Shifting the density of three strictly correlated dipoles on 9 sites of a triangular lattice

A finite lattice model has three dipoles, at most one per site. Along two unit vectors at 60°, the sites are A (3,0), B (4,0), C (2,1), D (3,1), E (1,2), F (2,2), G (3,2), H (0,3), J (3,3):

     A B
    C D
   E F G
  H     J

The dipolar pair energy 400/r³ is rounded to w = 400, 77, 50, 22, 15, 9 at squared distances r² = 1, 3, 4, 7, 9, 13. For 0 ≤ x ≤ 0.6 the mean occupations are ρ = A 0.4, B 0.4, C 0.6 − x, D 0.4, E x, F 0.3, G x, H 0.7 − x, J 0.2. A plan is a mixture of configurations (lists of occupied sites) with these means, and V(x) is the least mean repulsion of any plan.

The pair energies are
    B   C   D   E   F   G   H   J
A 400 400 400  50  77  50  15  15
B      77 400  22  50  77   9  22
C         400 400 400  77  50  22
D              77 400 400  22  50
E                 400  50 400  22
F                     400  77  77
G                          22 400
H                              15

Lower bounds. For a potential u on the sites, let c be the least of repulsion minus summed u over the 84 configurations. Averaging over a plan gives V(x) ≥ c + Σ u_i ρ_i(x), a line of slope u_E + u_G − u_C − u_H. Each u below is optimal at the stated x, and a configuration that attains c is in brackets.
1. At x = 0, u = (371, 338, 406, 674, 98, 406, 110, 15, 0) has c = 437 − 1060 = −623 (ADH) and Σuρ = 929.1 − 213x, so V ≥ 306.1 − 213x.
2. At x = 0.6, u = (357, 356, 145, 714, 63, 421, 371, 0, 13) has c = 150 − 791 = −641 (AEG) and Σuρ = 786.7 + 289x, so V ≥ 145.7 + 289x.
3. Lines 1 and 2 cross at x ≈ 0.32, where u = (378, 345, 204, 708, 90, 440, 331, 0, 0) has c = 527 − 1176 = −649 (ADE) and Σuρ = 826.8 + 217x, so V ≥ 177.8 + 217x.
4. Lines 1 and 3 cross at x ≈ 0.30, where u = (378, 345, 413, 681, 112, 413, 117, 22, 0) has c = 527 − 1171 = −644 (ADE) and Σuρ = 948.7 − 206x, so V ≥ 304.7 − 206x.
5. Lines 2 and 3 cross at x ≈ 0.45, where u = (371, 351, 171, 714, 70, 433, 357, 0, 13) has c = 437 − 1085 = −648 (ADH) and Σuρ = 809.5 + 256x, so V ≥ 161.5 + 256x.
6. Lines 3 and 5 cross at x ≈ 0.42, where u = (378, 351, 192, 714, 84, 440, 343, 0, 6) has c = 877 − 1532 = −655 (ADF) and Σuρ = 825.6 + 235x, so V ≥ 170.6 + 235x.
7. Lines 2 and 5 cross at x ≈ 0.48, where u = (364, 351, 157, 714, 63, 426, 364, 0, 13) has c = 437 − 1078 = −641 (ADH) and Σuρ = 796.2 + 270x, so V ≥ 155.2 + 270x.

Upper bounds. At both ends, and wherever the highest line changes, a plan attains it:
x = 0: 0.2 ADH + 0.2 AFH + 0.2 BCJ + 0.2 CDH + 0.1 BCF + 0.1 BCH costs 0.2·437 + 0.2·169 + 0.2·121 + 0.2·472 + 0.1·527 + 0.1·136 = 306.1.
Lines 1 and 4, x = 1.4/7 = 0.2: 0.2 ADH + 0.2 AFH + 0.2 BCG + 0.2 DEJ + 0.1 BCF + 0.1 BCH costs 0.2·437 + 0.2·169 + 0.2·231 + 0.2·149 + 0.1·527 + 0.1·136 = 263.5.
Lines 4 and 3, x = 126.9/423 = 0.3: 0.3 BCG + 0.2 AFH + 0.2 DEJ + 0.1 ADE + 0.1 ADH + 0.1 BFH costs 0.3·231 + 0.2·169 + 0.2·149 + 0.1·527 + 0.1·437 + 0.1·136 = 242.9.
Lines 3 and 6, x = 7.2/18 = 0.4: 0.2 AEG + 0.2 BCG + 0.2 BFH + 0.2 DEJ + 0.1 ADF + 0.1 ADH costs 0.2·150 + 0.2·231 + 0.2·136 + 0.2·149 + 0.1·877 + 0.1·437 = 264.6.
Lines 6 and 5, x = 9.1/21 = 13/30: 4/15 AEG + 1/6 BCG + 1/6 DEJ + 2/15 BFH + 0.1 ADH + 0.1 BDF + 1/30 AFJ + 1/30 DFH costs (4/15)·150 + (1/6)·231 + (1/6)·149 + (2/15)·136 + 0.1·437 + 0.1·850 + (1/30)·169 + (1/30)·499 = 8173/30.
Lines 5 and 7, x = 6.3/14 = 0.45: 0.3 AEG + 0.15 BCG + 0.15 DEJ + 0.1 ADH + 0.1 BDF + 0.1 BFH + 0.05 BFJ + 0.05 DFH costs 0.3·150 + 0.15·231 + 0.15·149 + 0.1·437 + 0.1·850 + 0.1·136 + 0.05·149 + 0.05·499 = 276.7.
Lines 7 and 2, x = 9.5/19 = 0.5: 0.3 AEG + 0.2 BDF + 0.2 DEJ + 0.1 AGH + 0.1 BCG + 0.1 BFH costs 0.3·150 + 0.2·850 + 0.2·149 + 0.1·87 + 0.1·231 + 0.1·136 = 290.2.
x = 0.6: 0.4 AEG + 0.2 BDF + 0.1 BEG + 0.1 BFJ + 0.1 DEJ + 0.1 DGH costs 0.4·150 + 0.2·850 + 0.1·149 + 0.1·149 + 0.1·149 + 0.1·444 = 319.1.
Mixing neighbouring plans attains it in between, so V is exact throughout. Its greatest sag below its end-to-end chord is 69.7, and relative to that the largest gap was 13% with 2 lines, 1.6% with 3 or 4 and 0.58% with 5 or 6.

At a kink two potentials are optimal, so their difference stops a combination of counts n from fluctuating:
x | slope | in every optimal plan
0.2 | −213 → −206 | n(E) − n(J) = 0
0.3 | −206 → 217 | 214n(G) + 27n(DF) − 22n(EH) − 209n(C) = 5, and also n(CDF) = 1
0.4 | 217 → 235 | 2n(G) + n(BDJ) − n(E) − 2n(C) = 1
13/30 | 235 → 256 | 2n(G) + n(J) − n(AF) − 2n(E) − 3n(C) = −1
0.45 | 256 → 270 | n(G) − n(AEF) − 2n(C) = −1
0.5 | 270 → 289 | 7n(G) + 5n(B) − 5n(F) − 7n(A) − 12n(C) = 0
For any bias b between −206 and 217, V(x) − bx is least at x = 0.3.